Delsarte–Yudin bounds for 77 particles on the sphere S² with the Riesz repulsion 1/r⁴

N = 77 classical particles lie on the unit sphere in ℝ³, and r is the chord between two. The energy E sums 1/r⁴ over all 2926 pairs, and E₀ is its minimum.

Bounds are rounded outwards (lower ones down, upper ones up). Gaps come from the printed bounds, and shares of the gap are rounded so that they add up.

With t = x·y = 1 − r²/2, a pair has f(t) = 1/(2 − 2t)². The zonal polynomials of S² are P₁ = t, P₂ = (3t² − 1)/2, P₃ = (5t³ − 3t)/2, P₄ = (35t⁴ − 30t² + 3)/8, P₅ = (63t⁵ − 70t³ + 15t)/8, P₆ = (231t⁶ − 315t⁴ + 105t² − 5)/16, P₇ = (429t⁷ − 693t⁵ + 315t³ − 35t)/16, … By the addition theorem, each structure factor S_k = 1 + (2/77) Σ_pairs P_k(t) is a sum of squares. For h = Σ c_k P_k,
E = 2964.5 c₀ − 38.5 h(1) + Σ_pairs (f − h) + 38.5 Σ_(k≥1) c_k S_k,
so E₀ ≥ 2964.5 c₀ − 38.5 h(1) if h ≤ f and c₁, c₂, … ≥ 0.

Where should h touch f? The uniform moments are ⟨t^j⟩ = 0, 1/3, 0, 1/5, 0, 1/7, 0, 1/9, 0, … If S₁ to S_m vanished, a particle's 76 partners would have Σ t^j = 77⟨t^j⟩ − 1 = −1, 74/3, −1, 72/5, −1, 10, −1, 68/9, −1, … up to j = m. Rule m, the Gauss or Radau quadrature for these sums, puts w partners at each root t of a polynomial. As f's derivatives are nonnegative, its Hermite interpolant there is an h ≤ f. Each has c_k ≥ 0, and proves E₀ ≥ 38.5 Σ w f. The last column is the rule's own 1 + Σ w P_(m+1)(t), which no real configuration can make negative. The table skips some m, and its entries are calculated from the unrounded t and w.
m | polynomial | t (w) | f(t) | lower bound | S_(m+1)
1 | 76t + 1 | −0.013 (76) | 0.2435 | 712 | −37
2 | (t + 1)(225t − 71) | −1 (18.99), 0.316 (57.01) | 0.06250, 0.5337 | 1217 | −40
3 | 219t² + 6t − 71 | −0.583 (37.96), 0.556 (38.04) | 0.09973, 1.267 | 2001 | −28
4 | (t + 1)(355t² − 130t − 71) | −1 (8.43), −0.300 (38.9), 0.666 (28.67) | 0.06250, 0.1479, 2.246 | 2720 | −30
7 | 2135t⁴ + 140t³ − 1770t² − 60t + 171 | −0.864 (13.16), −0.351 (24.68), 0.317 (24.71), 0.832 (13.46) | 0.07199, 0.1369, 0.5362, 8.881 | 5278 | −19
11 | 1353t⁶ + 198t⁵ − 1755t⁴ − 180t³ + 555t² + 30t − 25 | −0.934 (6.41), −0.671 (13.5), −0.260 (17.53), 0.205 (17.57), 0.619 (13.71), 0.895 (7.28) | 0.06681, 0.08957, 0.1575, 0.3956, 1.722, 22.47 | 7640 | −13
14 | degree 8 | −1 (1.12), −0.895 (6.64), …, 0.387 (13.13), 0.693 (10.18), 0.906 (6.02) | 0.06250, 0.06959, …, 0.6663, 2.660, 28.16 | 8182 | −4.3
15 | degree 8 | −0.967 (3.21), −0.831 (7.25), …, 0.403 (12.56), 0.698 (9.91), 0.906 (5.96) | 0.06459, 0.07461, …, 0.7008, 2.737, 28.43 | 8201 | 5.1
At m = 16, the rule has a root outside (−1, 1). Rule 15 has S₁₇ = 16, S₁₈ = −4.7, S₁₉ = −5.1, S₂₀ = 2.2, S₂₁ = −1.5.

For an explicit h of degree 7, round the nodes to −0.9, −0.9, −0.4, −0.4, 0.3, 0.3, 0.8, 0.8 (doubled where h is tangent). Calculated unrounded and shown to 4 decimals, f's divided differences are
order 0: 0.0693, 0.0693, 0.1276, 0.1276, 0.5102, 0.5102, 6.25, 6.25
order 1: 0.0729, 0.1166, 0.1822, 0.5466, 1.4577, 11.4796, 62.5
order 2: 0.0874, 0.1312, 0.5206, 1.3015, 20.0437, 102.0408
order 3: 0.0877, 0.3245, 1.1156, 15.6185, 163.9942
order 4: 0.1973, 0.6593, 12.0857, 123.6464
order 5: 0.3849, 6.7215, 92.9672
order 6: 3.7274, 50.7328
order 7: 27.6503
h = 0.0693 + 0.0729(t + 0.9) + 0.0874(t + 0.9)² + 0.0877(t + 0.9)²(t + 0.4) + 0.1973(t + 0.9)²(t + 0.4)² + 0.3849(t + 0.9)²(t + 0.4)²(t − 0.3) + 3.7274(t + 0.9)²(t + 0.4)²(t − 0.3)² + 27.6503(t + 0.9)²(t + 0.4)²(t − 0.3)²(t − 0.8)
= 0.0301 + 0.6942t + 4.9733t² + 0.3571t³ − 23.838t⁴ − 10.4095t⁵ + 36.9077t⁶ + 27.6503t⁷
= 2.1928 + 5.664 P₁ + 7.2689 P₂ + 7.2468 P₃ + 6.055 P₄ + 4.35 P₅ + 2.5564 P₆ + 1.0312 P₇.
Here f − h = (t + 0.9)²(t + 0.4)²(t − 0.3)²(t − 0.8)² f⁽⁸⁾(ξ)/40320 ≥ 0, h(1) = 36.3651 and E₀ ≥ 5100.

Rule 15 violates S₁₈ ≥ 0. Linear programs go further, with h ≤ f proved in interval arithmetic.
degree | k > 15 held at S_k ≈ 0 | nearest shells t (w) with w ≥ 0.01, uncertified | lower bound | next S_k ≤ −0.002 (k ≤ 40) | seconds
18 | 18 | 0.404 (12.5), 0.698 (9.89), 0.906 (5.96) | 8202 | S₁₉ = −9.6 | 0.06
19 | 18, 19 | 0.409 (12.2), 0.699 (9.82), 0.906 (5.95) | 8205 | S₂₀ = −8.6 | 0.1
20 | 18, 19, 20 | 0.419 (11.51), 0.7 (9.71), 0.906 (5.94) | 8209 | S₂₁ = −9.5 | 0.1
21 | 18, 19, 20, 21 | 0.443 (9.26), 0.703 (9.49), 0.907 (5.92) | 8214 | S₂₂ = −8.5 | 0.1
40 | 18, 19, 20, 21, 22, 23, 24, 25, 26, 27, 30, 31, 35, 36, 37, 38, 39, 40 | 0.647 (5.34), 0.731 (5.38), 0.907 (5.82) | 8235.3 | – | 0.2

The best of 1000 numerical descents has, numerically, the point group D5, 9 kinds of site and the Delaunay coordinations 5 (×12), 6 (×65), with t from −1 to 0.918. Its verified energy gives 8235.3 ≤ E₀ ≤ 8334.2. Relative to the upper bound, the gap is 91% at degree 1, 85% at 2, 76% at 3, 67% at 4, 37% at 7, 8.3% at 11, 1.8% at 14, 1.6% at 15, 1.6% at 18, 1.6% at 19, 1.5% at 20, 1.4% at 21 and 1.2% at 40.

Of the remaining gap of 98.9, Σ (f − h) supplies 48.8% (all shares are uncertified, and from unrounded values). Here the trial's pairs are assigned to the relaxed optimum's nearest shell in t, for the first 7 of 17:
r | partners, relaxed | partners, trial | share of gap
0.431 | 5.82 | 5.84 | 46.1%
0.734 | 5.38 | 5.45 | 2.2%
0.840 | 5.34 | 5.45 | 0.3%
1.086 | 9.28 | 9.22 | 0.1%
1.201 | 4.16 | 3.9 | under 0.1%
1.280 | 0.93 | 2.08 | under 0.1%
1.392 | 9.86 | 7.53 | under 0.1%
The S_k supply 51.2%, with 22.0% from those that the next table leaves out. Forbidding P_k at degree 40 adds the last column to the relative gap. A 0 means zero within the solvers' tolerance.
k | c_k | relaxed S_k | trial S_k | share of gap | loss
1 | 15.5 | 0 | 0 | 0% | 95%
2 | 22.5 | 0 | 0.00032 | 0.3% | 88%
11 | 6.19 | 0 | 0.025 | 6.1% | 10%
13 | 1.96 | 0 | 0.012 | 0.9% | 3.2%
14 | 0.835 | 0 | 0.099 | 3.2% | 0.93%
15 | 0.228 | 0 | 1.6 | 13.9% | 0.12%
16 | 0 | 11 | 9.3 | 0% | 0
17 | 0 | 2.8 | 0.95 | 0% | 0
18 | 0.105 | 0 | 1.2 | 4.8% | 0.19%

No slack term can exceed the gap, so a ground state has every r ≥ 0.26 (by interval bounds on the last f − h; the trial's least is 0.405) and S₁ ≤ 98.9/(38.5c₁) ≤ 0.17, or |Σx| ≤ 3.7.